Two-sided bounds for a Dirac particle in an algebraic well

In the continuum in three dimensions (ħ = c = 1, unit mass), the radial Dirac equations are G′ + κG/r = (1 + E − V)F and F′ − κF/r = (1 − E + V)G, with V = −1.2/(1 + 0.01r²)². Bound the lowest level above −1 for κ = −3 (3d5/2), κ = 2 (3d3/2) and κ = −4 (4f7/2). Errors are relative to the binding energy 1 − E.

Bounds are rounded outwards (lower ones down, upper ones up). Errors come from the printed numbers.

Eliminating F shows that Q = ∫[(G′ + κG/r)²/(1 + E − V) + (1 − E + V)G²] dr vanishes on an eigenfunction. Its denominator is positive for E > −1, as V ≤ 0. Completing the square with any guess y(r) for −F/G gives Q ≥ ∫(1 + y²)(L − E)G² dr, where L = V + (1 − y² + y′ − 2κy/r)/(1 + y²). So E ≥ inf L. Since Q falls as E rises, any G with Q < 0 at a trial energy under 1 puts a level below it (Talman's minimax). Averages are taken in G². From a simple start, and with coefficients from convex optimization, each step adds the term that does best and can be rounded and proved in interval arithmetic, with near ties going to the shorter formula. A few of the others, picked by rank, are compared with it, using unrounded and uncertified optima. The tables give L at a few radii, the lower bound's error, and the time to round and prove it. Errors are measured from the middle of a validated node count's interval.

Take κ = −3 (3d5/2).
1. With y = 0.34, L = V + (0.8844 + 2.04/r)/1.1156 ≥ 0.357, tightest at r ≈ 3.9.
2. Adding r e^(−0.5r) removes 89% of the error. That gain would be 85% as large with r/(400 + r²) and 27% with r/√(4 + r²). With y = 0.62 − 0.507r e^(−0.5r), y′ + 6y/r = 3.72/r + 0.2535(r − 14)e^(−0.5r) and L ≥ 0.4165, tightest at r ≈ 3.1 and 5.8.
3. Adding r e^(−2r) removes 72% of the error. That gain would be 88% as large with e^(−r) and 41% with 1/(2 + r). With y = 0.614 − 0.5107r e^(−0.5r) − 1.55r e^(−2r), y′ + 6y/r = 3.684/r + 0.25535(r − 14)e^(−0.5r) + 1.55(2r − 7)e^(−2r) and L ≥ 0.422, tightest at r ≈ 0.98, 3.1 and 5.6.
4. Adding r e^(−0.05r) removes 67% of the error. That gain would be 59% as large with r/(400 + r²) and 18% with 1/(0.5 + r). With y = 0.27 − 0.239r e^(−0.5r) − 0.666r e^(−2r) + 0.0597r e^(−0.05r), y′ + 6y/r = 1.62/r + 0.1195(r − 14)e^(−0.5r) + 0.666(2r − 7)e^(−2r) + 0.002985(140 − r)e^(−0.05r) and L ≥ 0.42344, tightest at r ≈ 3.1 and 5.4.
A node count gives 0.4241570 < E < 0.4241571.
step | L(2) | L(3) | L(4.2) | L(5.7) | L(8) | error | time
1 | 0.598 | 0.392 | 0.361 | 0.430 | 0.575 | 12% | 20 ms
2 | 0.4739 | 0.4167 | 0.4193 | 0.4166 | 0.4317 | 1.3% | 0.1 s
3 | 0.4363 | 0.4222 | 0.4237 | 0.4222 | 0.4384 | 0.37% | 0.2 s
4 | 0.42889 | 0.42350 | 0.42384 | 0.42357 | 0.42936 | 0.12% | 0.4 s
G = r³ e^(−0.79r) has ⟨V⟩ ≈ −0.83969 and ⟨0.79²/(1.437 − V)⟩ ≈ 0.27612, whose sum is below −0.563, so E ≤ 0.437 (2.2%). G = r³ e^(−1.38√(r² + 36)) has ⟨V⟩ ≈ −0.85845641 and ⟨(1.38r/√(36 + r²))²/(1.424224 − V)⟩ ≈ 0.28268021, whose sum is below −0.575776, so E ≤ 0.424224 (0.012%). The Schrödinger equation gives about 0.4497, rest mass included, which these bounds exclude even without the node count.

Take κ = 2 (3d3/2).
1. With y = −1.96/r + 0.3, y′ − 4y/r = 9.8/r² − 1.2/r and L ≥ 0.34, tightest at r ≈ 4.0.
2. Adding r e^(−0.05r) removes 96% of the error. That gain would be 99.7% as large with e^(−0.2r). With y = −1.905/r − 0.034 + 0.0928r e^(−0.05r), y′ − 4y/r = 9.525/r² + 0.136/r − 0.00464(60 + r)e^(−0.05r) and L ≥ 0.3969, tightest at r ≈ 3.9 and 17.
3. Adding 1/(20 + r) removes 77% of the error. That gain would be 97% as large with e^(−0.05r). With y = −1.84/r − 0.6 + 0.1298r e^(−0.05r) + 10.348/(20 + r), y′ − 4y/r = 9.2/r² + 2.4/r − 0.00649(60 + r)e^(−0.05r) − 51.74(16 + r)/(r(20 + r)²) and L ≥ 0.39863, tightest at r ≈ 2.4 and 4.9.
A node count gives 0.3991600 < E < 0.3991601.
step | L(1) | L(2.7) | L(4) | L(5.5) | L(8) | error | time
1 | 0.646 | 0.412 | 0.340 | 0.392 | 0.551 | 9.8% | 70 ms
2 | 0.3979 | 0.3986 | 0.3969 | 0.4013 | 0.4136 | 0.38% | 0.2 s
3 | 0.4192 | 0.39881 | 0.39891 | 0.39884 | 0.40121 | 0.088% | 0.3 s
G = r³ e^(−0.8r) has ⟨V⟩ ≈ −0.84589 and ⟨(5/r − 0.8)²/(1.413 − V)⟩ ≈ 0.25799, whose sum is below −0.587, so E ≤ 0.413 (2.3%). G = r³ e^(−1.4√(r² + 36)) has ⟨V⟩ ≈ −0.86284417 and ⟨(5/r − 1.4r/√(36 + r²))²/(1.399222 − V)⟩ ≈ 0.26206539, whose sum is below −0.600778, so E ≤ 0.399222 (0.010%).

Take κ = −4 (4f7/2).
1. With y = 0.4, L = V + (0.84 + 3.2/r)/1.16 ≥ 0.506, tightest at r ≈ 4.7.
2. Adding r e^(−0.5r) removes 80% of the error. That gain would be 97% as large with r/(100 + r²). With y = 0.537 − 0.4r e^(−0.5r), y′ + 8y/r = 4.296/r + 0.2(r − 18)e^(−0.5r) and L ≥ 0.552, tightest at r ≈ 4.1 and ∞.
3. Adding r e^(−0.05r) removes 82% of the error. That gain would be 97% as large with r/(400 + r²). With y = 0.38 − 0.315r e^(−0.5r) + 0.0337r e^(−0.05r), y′ + 8y/r = 3.04/r + 0.1575(r − 18)e^(−0.5r) + 0.001685(180 − r)e^(−0.05r) and L ≥ 0.5613, tightest at r ≈ 3.6 and 5.8.
A node count gives 0.5632939 < E < 0.5632940.
step | L(2) | L(3.7) | L(5) | L(6.5) | L(9) | error | time
1 | 0.994 | 0.541 | 0.508 | 0.556 | 0.664 | 13% | 20 ms
2 | 0.696 | 0.553 | 0.555 | 0.568 | 0.604 | 2.6% | 90 ms
3 | 0.6347 | 0.5613 | 0.5617 | 0.5619 | 0.5707 | 0.46% | 0.2 s
G = r⁴ e^(−0.87r) has ⟨V⟩ ≈ −0.756055 and ⟨0.87²/(1.5715 − V)⟩ ≈ 0.327446, whose sum is below −0.4285, so E ≤ 0.5715 (1.9%). G = r⁴ e^(−1.25√(r² + 25)) has ⟨V⟩ ≈ −0.76946019 and ⟨(1.25r/√(25 + r²))²/(1.563317 − V)⟩ ≈ 0.33277611, whose sum is below −0.436683, so E ≤ 0.563317 (0.0053%).

Without the node counts, the best bounds above put E(2) − E(−3) between −0.0256 and −0.0242, which fixes the sign of this spin–orbit splitting, and E(−4) − E(2) between 0.1620 and 0.1647.